A sum of squares for three coupled anharmonic coordinates

(a) A particle in three dimensions has H = −∇² + V with V = x⁴/4 + z⁴ + 4x²z + 9x² − xy/2 + 4y² − z² (ħ²/2m = 1). E₀ is its lowest energy. Enclose E₀ between a sum of squares and a Gaussian.
(b) As in (a), with V = x⁴/4 + 4z⁴ + 4x²z + 9x² − xy/2 + 4y² − z².
(c) As in (a), with V = x⁴/4 + 9z⁴ + 4x²z + 9x² − xy/2 + 4y² − z².

Bounds are rounded outwards (lower ones down, upper ones up). Gaps and percentages come from the rounded numbers as printed.

(a) For any real vector field W, H = ΣAᵢ†Aᵢ + U with Aᵢ = ∂ᵢ + Wᵢ and U = V + div W − |W|². So E₀ ≥ min U.

W = (x, y, z) has div W = 3 and |W|² = x² + y² + z², so
  U = x⁴/4 + z⁴ + 4x²z + 8x² − xy/2 + 3y² − 2z² + 3
    = (1/4)(x² − 2z² + 2)² + (xz + 2x)² + 3(x − y/12)² + 143y²/48 + 2
and E₀ ≥ 2.

W = (2x, 11y/6, 2z/3) has div W = 9/2 and |W|² = 4x² + 121y²/36 + 4z²/9, so
  U = x⁴/4 + z⁴ + 4x²z + 5x² − xy/2 + 23y²/36 − 13z²/9 + 9/2
    = (1/4)(x² − 29z²/15 + 7/5)² + (59/900)(z² − 41/59)² + (29/30)(xz + 60x/29)² + (47/290)(x − 145y/94)² + 857y²/3384 + 4225/1062
and E₀ ≥ 4225/1062 > 3.97.

Upper bound. Let ψ² be Gaussian with covariance C = [[α, κ, 0], [κ, β, 0], [0, 0, δ]] and mean (0, 0, z₀), so that its kinetic energy is tr C⁻¹/4. Here ⟨V⟩ = 3α²/4 + z₀⁴ + 6z₀²δ + 3δ² + 4z₀α + 9α − κ/2 + 4β − z₀² − δ. With α = 1/6, β = 1/4, δ = 1/3, κ = 1/300 and z₀ = −1/4, E₀ ≤ (5625/3749 + 3750/3749 + 3/4) + (1/48 + 355/768 − 1/6 + 3/2 − 1/600 + 1 − 19/48) < 5.67.

So 3.97 ≤ E₀ ≤ 5.67, a gap of 29% of the zero-point energy (5.80). Numerically (uncertified) E₀ ≈ 5.553. On the same scale the lower bounds 2.00 and 3.97 miss it by 61% and 27%, and the upper by 2.0%.

(b) W = (9x/5, 9y/5, 9z/5) has div W = 27/5 and |W|² = 81x²/25 + 81y²/25 + 81z²/25, so
  U = x⁴/4 + 4z⁴ + 4x²z + 144x²/25 − xy/2 + 19y²/25 − 106z²/25 + 27/5
    = (1/4)(x² − 2z² + 38/25)² + 3(z² − 34/75)² + (xz + 2x)² + (x − y/4)² + 279y²/400 + 7886/1875
and E₀ ≥ 7886/1875 > 4.20.

W = (5x/2, 11y/6, 7z/6) has div W = 11/2 and |W|² = 25x²/4 + 121y²/36 + 49z²/36, so
  U = x⁴/4 + 4z⁴ + 4x²z + 11x²/4 − xy/2 + 23y²/36 − 85z²/36 + 11/2
    = (1/4)(x² − 23z²/6 + 1)² + (47/144)(z² − 38/47)² + (23/12)(xz + 24x/23)² + (15/92)(x − 23y/15)² + 23y²/90 + z²/12 + 4261/846
and E₀ ≥ 4261/846 > 5.03.

W = (13x/5 − y/20, 39y/20 − x/20, 2x²/5 + 31z/20) has div W = 61/10 and |W|² = 4x⁴/25 + 31x²z/25 + 541x²/80 − 91xy/200 + 761y²/200 + 961z²/400, so
  U = 9x⁴/100 + 4z⁴ + 69x²z/25 + 179x²/80 − 9xy/200 + 39y²/200 − 1361z²/400 + 61/10
    = (9/100)(x² − 56z²/9 + 2z/9 + 191/72)² + (116/225)(z² + 7z/29 − 1697/3712)² + (28/25)(xz + 17x/14)² + (19/175)(x − 63y/304)² + 4629y²/24320 + (4/725)(z + 89/128)² + 274239/51200
and E₀ ≥ 274239/51200 > 5.35.

Upper bound. Here ⟨V⟩ = 3α²/4 + 4z₀⁴ + 24z₀²δ + 12δ² + 4z₀α + 9α − κ/2 + 4β − z₀² − δ. With α = 1/6, β = 1/4, δ = 1/4, κ = 1/300 and z₀ = −1/15, E₀ ≤ (5625/3749 + 3750/3749 + 1) + (1/48 + 157291/202500 − 2/45 + 3/2 − 1/600 + 1 − 229/900) < 6.50.

So 5.35 ≤ E₀ ≤ 6.50, a gap of 18% of the zero-point energy (6.49). Numerically (uncertified) E₀ ≈ 6.425. On the same scale the lower bounds 4.20, 5.03 and 5.35 miss it by 34%, 21% and 17%, and the upper by 1.2%.

(c) W = (23x/12, 23y/12, 23z/12) has div W = 23/4 and |W|² = 529x²/144 + 529y²/144 + 529z²/144, so
  U = x⁴/4 + 9z⁴ + 4x²z + 767x²/144 − xy/2 + 47y²/144 − 673z²/144 + 23/4
    = (1/4)(x² − 4z² + 47/72)² + 5(z² − 97/288)² + 2(xz + x)² + 3(x − y/12)² + 11y²/36 + 46783/9216
and E₀ ≥ 46783/9216 > 5.07.

W = (13x/5, 9y/5, 9z/5) has div W = 31/5 and |W|² = 169x²/25 + 81y²/25 + 81z²/25, so
  U = x⁴/4 + 9z⁴ + 4x²z + 56x²/25 − xy/2 + 19y²/25 − 106z²/25 + 31/5
    = (1/4)(x² − 26z²/5 + 2z/5 + 32/25)² + (56/25)(z² + 13z/56 − 139/560)² + (13/5)(xz + 19x/26)² + (11/52)(x − 13y/11)² + 511y²/1100 + (11/280)(z + 3/110)² + 7772/1375
and E₀ ≥ 7772/1375 > 5.65.

Upper bound. Here ⟨V⟩ = 3α²/4 + 9z₀⁴ + 54z₀²δ + 27δ² + 4z₀α + 9α − κ/2 + 4β − z₀² − δ. With α = 1/6, β = 1/4, δ = 1/6, κ = 1/300 and z₀ = −1/30, E₀ ≤ (5625/3749 + 3750/3749 + 3/2) + (1/48 + 68401/90000 − 1/45 + 3/2 − 1/600 + 1 − 151/900) < 7.09.

So 5.65 ≤ E₀ ≤ 7.09, a gap of 20% of the zero-point energy (7.05). Numerically (uncertified) E₀ ≈ 7.023. On the same scale the lower bounds 5.07 and 5.65 miss it by 28% and 19%, and the upper by 0.95%.